Anderson's cluster bound for the Ising model in a tilted field on the infinite square lattice

Each site is bonded to its four nearest neighbours. With Pauli matrices, H = Σ J ZᵢZⱼ − Σ h Xᵢ − Σ b Zᵢ. Enclose the ground-state energy per site, e₀, for
  J = −1; h = 6; b = 1

Bounds are rounded outwards (lower ones down, upper ones up). Percentages come from the rounded numbers as printed.

The lattice contains a star with four arms, with bonds 1–2, 1–3, 1–4, 1–5. Let K be the same model on this cluster, with J = −5; h = 36 on site 1 and 6 elsewhere; b = 6 on site 1 and 1 elsewhere. Its couplings total ΣJ = −20, Σh = 60, Σb = 10, which is what H has for 10 sites, counting half of each bond at a site. The lattice's symmetries reach every site and every bond, so all copies of K add up to a multiple of H. Hence e₀ is at least K's lowest level divided by that number of sites.

No off-diagonal element is positive, so by Perron–Frobenius some ground state is nonnegative and has every symmetry. Up to the site permutations (2 3 4 5) and (2 3), the amplitudes (with their weights) are ψ₁ on ↑↑↑↑↑ (1), ψ₂ on ↓↑↑↑↑ (1), ψ₃ on ↑↓↑↑↑ (4), ψ₄ on ↓↓↑↑↑ (4), ψ₅ on ↑↓↓↑↑ (6), ψ₆ on ↓↓↓↑↑ (6), ψ₇ on ↑↓↓↓↑ (4), ψ₈ on ↓↓↓↓↑ (4), ψ₉ on ↑↓↓↓↓ (1), ψ₁₀ on ↓↓↓↓↓ (1). The weight w counts the configurations that share an amplitude. K is symmetric for the squared norm Σ wψ², and ⟨K⟩ = Σ wψ(Kψ)/Σ wψ². On the amplitudes, K acts as
  (Kψ)₁ = −30ψ₁ − 36ψ₂ − 24ψ₃
  (Kψ)₂ = −36ψ₁ + 22ψ₂ − 24ψ₄
  (Kψ)₃ = −6ψ₁ − 18ψ₃ − 36ψ₄ − 18ψ₅
  (Kψ)₄ = −6ψ₂ − 36ψ₃ + 14ψ₄ − 18ψ₆
  (Kψ)₅ = −12ψ₃ − 6ψ₅ − 36ψ₆ − 12ψ₇
  (Kψ)₆ = −12ψ₄ − 36ψ₅ + 6ψ₆ − 12ψ₈
  (Kψ)₇ = −18ψ₅ + 6ψ₇ − 36ψ₈ − 6ψ₉
  (Kψ)₈ = −18ψ₆ − 36ψ₇ − 2ψ₈ − 6ψ₁₀
  (Kψ)₉ = −24ψ₇ + 18ψ₉ − 36ψ₁₀
  (Kψ)₁₀ = −24ψ₈ − 36ψ₉ − 10ψ₁₀
For any positive ψ, the lowest level is a weighted average of the entry-by-entry ratios Kψ/ψ, as the overlap of ψ with that nonnegative ground state shows. So the least ratio is a lower bound (Barta). ψ = (96, 51, 56, 37, 35, 29, 24, 25, 18, 24) gives Kψ = (−6060, −3222, −3546, −2326, −2214, −1830, −1494, −1580, −1116, −1488), so e₀ ≥ (−1773/28)/10 = −1773/280 ≥ −6.3322.

For an upper bound, give every site the unnormalized amplitudes (3, 2) on ↑, ↓, with ⟨Z⟩ = 5/13 and ⟨X⟩ = 12/13. With 2 bonds per site, e₀ ≤ −2·(5/13)·(5/13) − 6·(12/13) − 5/13 = −1051/169 ≤ −6.2189.

Hence −6.3322 ≤ e₀ ≤ −6.2189, a gap of 1.8% of the trial energy's depth below the spectrum's mean (at 0).